Quenched free energy of a disordered three-state Potts chain in fields

Each site of an infinite chain has one of three colours. A step adds a site, with weight u, v or w for its colour, times x if it repeats the last one. Steps are independently of type A with v = 3 or B with v = 4, with probabilities 3/4 and 1/4, and x = 2, u = 2 and w = 1 throughout. Bound γ = lim ⟨ln Z⟩/N = −βf per step.

Bounds are rounded outwards (lower ones down, upper ones up), as are the least and greatest ratios below. Gaps come from the printed numbers.

The state is the last colour. From the old state (row) to the new (column), the transfer matrices are A = [4 3 1; 2 6 1; 2 3 2] and B = [4 4 1; 2 8 1; 2 4 2].

By Jensen, averaging Z itself bounds γ from above: (3/4)A + (1/4)B = [16 13 4; 8 26 4; 8 13 8]/4 has the characteristic polynomial 4λ³ − 50λ² + 141λ − 104 and top eigenvalue 8.8483, so γ ≤ 2.1803. Multiplying each type's matrix by some c > 0 only adds ⟨ln c⟩ to γ, but can improve this annealed bound (Morita). Annealing shifts the types' frequencies to 0.713 and 0.287, and c = (6, 5) counters that. It gives [92 74 23; 46 148 23; 46 74 46]/4, with eigenvalue 50.5523, and subtracting (3/4) ln 6 + (1/4) ln 5 leaves γ ≤ 2.1769. Such weights on runs of 2, 3 and 4 steps give 2.1768269, 2.1768269 and 2.1768269. From below, ln Z is convex in the entries' logarithms, so each entry may be replaced by its geometric mean: [4 3.22371 1; 2 6.44742 1; 2 3.22371 2] has eigenvalue 8.8027, and γ ≥ 2.1750.

End the product of matrices with the column e = (3, 4, 3), which doesn't change γ. A step M after the k steps W multiplies Z by a weighted mean of the ratios of WMe's components to We's, whatever came earlier. So the mean logarithms of the least and greatest ratio bound γ.
k = 0: Ae = (27, 33, 24): 8 to 9; Be = (31, 41, 28): 28/3 to 31/3. So (3/4) ln 8 + (1/4) ln(28/3) ≤ γ ≤ (3/4) ln 9 + (1/4) ln(31/3), or 2.117 ≤ γ ≤ 2.232.
k = 1: AAe = (231, 276, 201): 92/11 to 77/9; ABe = (275, 336, 241): 241/24 to 275/27; BAe = (264, 342, 234): 342/41 to 264/31; BBe = (316, 418, 282): 141/14 to 418/41. So (9/16) ln(92/11) + (3/16) ln(241/24) + (3/16) ln(342/41) + (1/16) ln(141/14) ≤ γ ≤ (9/16) ln(77/9) + (3/16) ln(275/27) + (3/16) ln(264/31) + (1/16) ln(418/41), or 2.169 ≤ γ ≤ 2.190.
k = 2: AAAe = (1953, 2319, 1692): 773/92 to 93/11; AABe = (2349, 2807, 2040): 680/67 to 10.171; ABAe = (2316, 2814, 2022): 67/8 to 8.422; ABBe = (2800, 3422, 2450): 10.165 to 10.185; BAAe = (2229, 2871, 1968): 319/38 to 743/88; BABe = (2685, 3479, 2376): 132/13 to 10.173; BBAe = (2658, 3498, 2364): 159/19 to 8.412; BBBe = (3218, 4258, 2868): 478/47 to 10.187. The unrounded ratios give 2.1750 ≤ γ ≤ 2.1801.
k = 3: AAAAe = (16461, 19512, 14247): 8.413 to 59/7; AAABe = (19857, 23580, 17199): 10.164 to 10.169; AABAe = (19728, 23538, 17118): 8.385 to 8.399; AABBe = (23916, 28582, 20766): 10.179 to 10.183; ABAAe = (19497, 23652, 17007): 8.405 to 8.419; ABABe = (23553, 28620, 20559): 10.167 to 10.171; ABBAe = (23490, 28668, 20538): 8.377 to 8.390; ABBBe = (28514, 34852, 24946): 10.182 to 10.185; BAAAe = (18780, 24150, 16566): 8.411 to 8.426; BAABe = (22664, 29194, 20006): 10.165 to 10.169; BABAe = (22542, 29166, 19932): 8.383 to 8.396; BABBe = (27338, 35426, 24188): 10.180 to 10.183; BBAAe = (22368, 29394, 19878): 8.403 to 8.416; BBABe = (27032, 35578, 24038): 10.168 to 10.171; BBBAe = (26988, 35664, 24036): 8.375 to 8.387; BBBBe = (32772, 43368, 29204): 10.182 to 10.186. The unrounded ratios give 2.1763 ≤ γ ≤ 2.1777.

Gaps are relative to the plain annealed bound's excess over the last row's midpoint, 0.0035.
k | sequences | γ ≥ | γ ≤ | gap | time
3 | 16 | 2.1763 | 2.1777 | 40% | <0.01 s
4 | 32 | 2.17671 | 2.17706 | 10% | <0.01 s
5 | 64 | 2.176795 | 2.176891 | 2.7% | <0.01 s
6 | 128 | 2.176818 | 2.176845 | 0.77% | <0.01 s
7 | 256 | 2.1768244 | 2.1768318 | 0.21% | <0.01 s
8 | 512 | 2.1768261 | 2.1768283 | 0.063% | <0.01 s
10 | 2,048 | 2.17682680 | 2.17682697 | 0.0049% | 0.02 s

The periodic chain AABA = [1662 3141 726; 1942 3783 860; 1428 2736 630] grows at 2.1764 per step, below γ. Long pure stretches, with eigenvalues 8.4188 and 10.1846, give 2.1781, above γ.